Two electrons in an oblate quantum dot

Two electrons in a trap with frequencies 1, 1 and 2.5 have the relative Hamiltonian H = p² + ¼[x² + y² + 6.25z²] + λ/r on ℝ³, in oscillator units, with λ = 9. E₁ ≤ E₂ ≤ … are its singlet levels that are odd in z, with angular momentum 3 about that axis.

Bounds, including ρ, are rounded outwards (lower ones down, upper ones up). Gaps come from the printed numbers.

At λ = 0, the levels 2.5(i + ½) + (j + 1), with i odd and j = 3, 5, …, begin with 7.75 at (1, 3), 9.75 at (1, 5), 11.75 at (1, 7), 12.75 at (3, 3), 13.75 at (1, 9) and 14.75 at (3, 5). The tangent 9/r ≥ 13.5/3.45 − 4.5r²/3.45³ takes 0.43834 off each squared trap frequency, leaving modes 2.4107 and 0.7494. So E₁ ≥ 10.526 from 3.9130 + 1.5 × 2.4107 + 4 × 0.7494 and E₂ ≥ 12.025 from 3.9130 + 1.5 × 2.4107 + 6 × 0.7494.

Trial functions are rᵏ Y(l, m = 3) exp(−0.4r²), with θ the angle from the z axis and |l| ≤ k ≤ D. H sends rᵏ to [l(l + 1) − k(k + 1)]rᵏ⁻² + λrᵏ⁻¹ + (1.6k + 2.4)rᵏ + (−0.39 + 1.3125 cos²θ)rᵏ⁺², and between l = 4, 6 and 8, cos²θ has diagonal 3/11, 13/33, 25/57 and couplings √(48/1573) and √(88/1989).

Levels rise with λ, and if Eₙ₊₁ ≥ ρ, a state with mean η < ρ and variance σ² proves Eₙ ≥ η − σ²/(ρ − η). So start from E₆ ≥ 14.75, and raise λ while the Ritz value of E₅ (D = 28) stays under that.
λ | Ritz values just below η | η − σ²/(ρ − η) | from here on
3.25 | 8.88, 10.80, 12.74, 13.79 | 14.6917 − (6.6×10⁻⁵)/(14.75 − 14.6917) | E₅ ≥ 14.69
6 | 9.78, 11.66, 13.56 | 14.6415 − (2.8×10⁻⁷)/(14.69 − 14.6415) | E₄ ≥ 14.641

At λ = 9, take ρ = 14.641. On the lowest three Ritz vectors, each negative eigenvalue μ of H − ρ against (H − ρ)² gives one of Lehmann's lower bounds ρ + 1/μ, from E₃ down. E₁'s gap is relative to its Coulomb shift 2.97.
D | functions | E₃ | E₂ | E₁ | σ² for E₁ | gap | time
6 | 4 | [11.03, 17.49] | ≤ 14.746 | ≤ 11.172 | 1.8 | – | 7 ms
8 | 9 | [11.43, 16.11] | [10.15, 13.34] | ≤ 10.841 | 0.71 | – | 10 ms
12 | 25 | [12.55, 14.78] | [10.72, 12.63] | ≤ 10.729 | 0.050 | – | 20 ms
16 | 49 | [12.74, 14.45] | [12.38, 12.57] | [10.72407, 10.72465] | 0.0013 | 0.020% | 30 ms
24 | 121 | [14.4180, 14.4206] | [12.5612795, 12.5612877] | [10.724581483, 10.724581535] | 2.0×10⁻⁷ | 1.8×10⁻⁶% | 80 ms
For E₁ alone, ρ = 12.025 would have served too. E₁'s trial state has weights 0.6842, 0.2507, 0.0547, 0.0090, 0.0012, 0.0001 in l = 4, 6, 8, 10, 12, 14, and under 0.0001 in each other l.